Is there a gap in a qubit chain with the move 101 ↔ 110?

Each site of an infinite chain has the states |0⟩, |1⟩, and H = Σhᵢ, where hᵢ acts on 3 consecutive sites as P₁ + P₂, with orthogonal projectors on
P₁: 3|101⟩ − 2|110⟩
P₂: |011⟩
Bound Δ, the infimum of the positive spectrum over all finite defects and domain walls between zero-energy states.

All bounds are rounded outwards (lower ones down, upper ones up). The percentage width comes from the printed bounds, as does the percentage after “at least”, which is rounded down.

The moves conserve the count N(1). Up to period 3, the repeating patterns on which no term acts are 0, 1 and 001.

Upper bounds. H maps a finite defect in such patterns only to other shapes and positions of it, and any positive level among these is at least Δ (z is the Bloch phase per step, tried at ±1). A search of hundreds of defects for low levels gave these examples:
- …111 0 111… only hops, in steps of 1. On it 13H = 26 − 6z − 6z⁻¹. At z = 1 this is 14/13.
- …000 111… cannot move. On it H = 1.
- …000 11 000… and …000 101 000… form a closed class, which stays in place. On it 13H = [[17,−6], [−6,9]]. Here the lowest level is (13 − 2√13)/13 ≤ 0.4453.
- …111 000… reaches more than 1000 shapes. Keeping 3, 10, 40, 200, 1000 of them, always adding the narrowest neighbour (widths up to 3, 5, 7, 10, 12), and minimizing ⟨H²⟩/⟨H⟩, which ignores zero modes, gives Δ ≤ 0.122, 0.0539, 0.0517709, 0.0517617, 0.0517617.

On 4 sites, h₁+h₂ splits the strings on which it acts into connected classes:
0011 (and 1 more with this spectrum): 1
0101 0110: [[9,−6], [−6,17]]/13, characteristic polynomial 13x² − 26x + 9, eigenvalues (13 − 2√13)/13, (13 + 2√13)/13
1010 1100: [[9,−6], [−6,4]]/13, eigenvalues 0, 1
1011 1101 1110: [[22,−6,0], [−6,13,−6], [0,−6,4]]/13, characteristic polynomial (x − 1)(169x² − 338x + 16), eigenvalues (13 − 3√17)/13, 1, (13 + 3√17)/13

On 5 sites, h₁+h₂+h₃ has these classes:
00011 (and 3 more with this spectrum): 1
00101 00110 (and 1 more with this spectrum): [[9,−6], [−6,17]]/13, characteristic polynomial 13x² − 26x + 9, eigenvalues (13 − 2√13)/13, (13 + 2√13)/13
01011 01101 01110: [[22,−6,0], [−6,26,−6], [0,−6,17]]/13, eigenvalues 1, 20/13, 32/13
10100 11000: [[9,−6], [−6,4]]/13, eigenvalues 0, 1
10101 10110 11001 11010 11100: [[18,−6,−6,0,0], [−6,26,0,−6,0], [−6,0,4,0,0], [0,−6,0,13,−6], [0,0,0,−6,4]]/13, eigenvalues 0.0465, 0.126, 1, 1.43, …
10111 11011 11101 11110: [[22,−6,0,0], [−6,26,−6,0], [0,−6,13,−6], [0,0,−6,4]]/13, characteristic polynomial (x − 1)(169x³ − 676x² + 656x − 32), eigenvalues 0.0515, 1, 1.51, 2.44

Lower bounds. Let εₘ be the least nonzero level of m consecutive terms with open ends. Terms more than 2 apart commute, so their products are ≥ 0, and ‖h‖ ≤ 1. Squaring the block and adding its translates, as Knabe did, then gives Δ ≥ (mεₘ − 2²)/(m − 2), which no length below makes positive. More flexibly, a semidefinite program makes Σᵢⱼhᵢhⱼ/(m − |i − j|) − γΣhᵢ/m + Y⊗1 − 1⊗Y ≥ 0 on the block, where Y acts on the excited states of m − 1 terms, within each class of strings that they connect. Over all translates Y cancels and only distant products are missing, so H² ≥ γH and Δ ≥ γ.
m | largest matrix | εₘ ≥ | in the class of | unknowns in Y | γ | seconds
3 | 5 | 0.0465 | 10101 | 12 | fails (≈ −0.64) | 0.02
4 | 9 | 0.0465 | 101010 | 42 | 0.0412 | 0.06
5 | 14 | 0.0465 | 1010100 | 127 | 0.0507 | 0.1
6 | 28 | 0.0465 | 10101000 | 399 | 0.0517562 | 0.3
7 | 48 | 0.0465 | 101010000 | 1250 | 0.0517615 | 1
8 | 90 | 0.0465 | 1010100000 | – | not run | 0.06
9 | 165 | 0.0465 | 10101000000 | – | not run | 0.1

What mattered at m = 7. Each version of that inequality is limited by a worst block state (uncertified), whose products at distance 0, 1, … add up to about the best γ, in units of its energy. With Y = 0 it has 50, 4, 46, ≈0, ≈0, ≈0, ≈0% of its energy on successive terms (averaged over degenerate states), whereas Y forces equal shares.
version | % of its energy in the leading parts of h | products by distance | γ
Y = 0 | P₁: 100 | 1.000, −0.099, −1.110, ≈0, ≈0, ≈0, ≈0 | none
no products beyond distance 2 | P₁: 94, P₂: 6 | 1.000, −0.386, −0.625 | none
full | P₁: 70, P₂: 30 | 1.0000, −1.0584, 0.1095, 0.0005, 0.0001, ≈0, ≈0 | 0.0517615

So 0.0517615 ≤ Δ ≤ 0.0517617, a width of under 0.001% of the upper bound. The level ε₉ ≤ 0.0466, with 46, 53, 1, ≈0, ≈0, ≈0, ≈0, ≈0, ≈0% of its energy on successive terms (averaged over its degenerate states), lies at least 9.9% below Δ: the ends put it inside the bulk gap.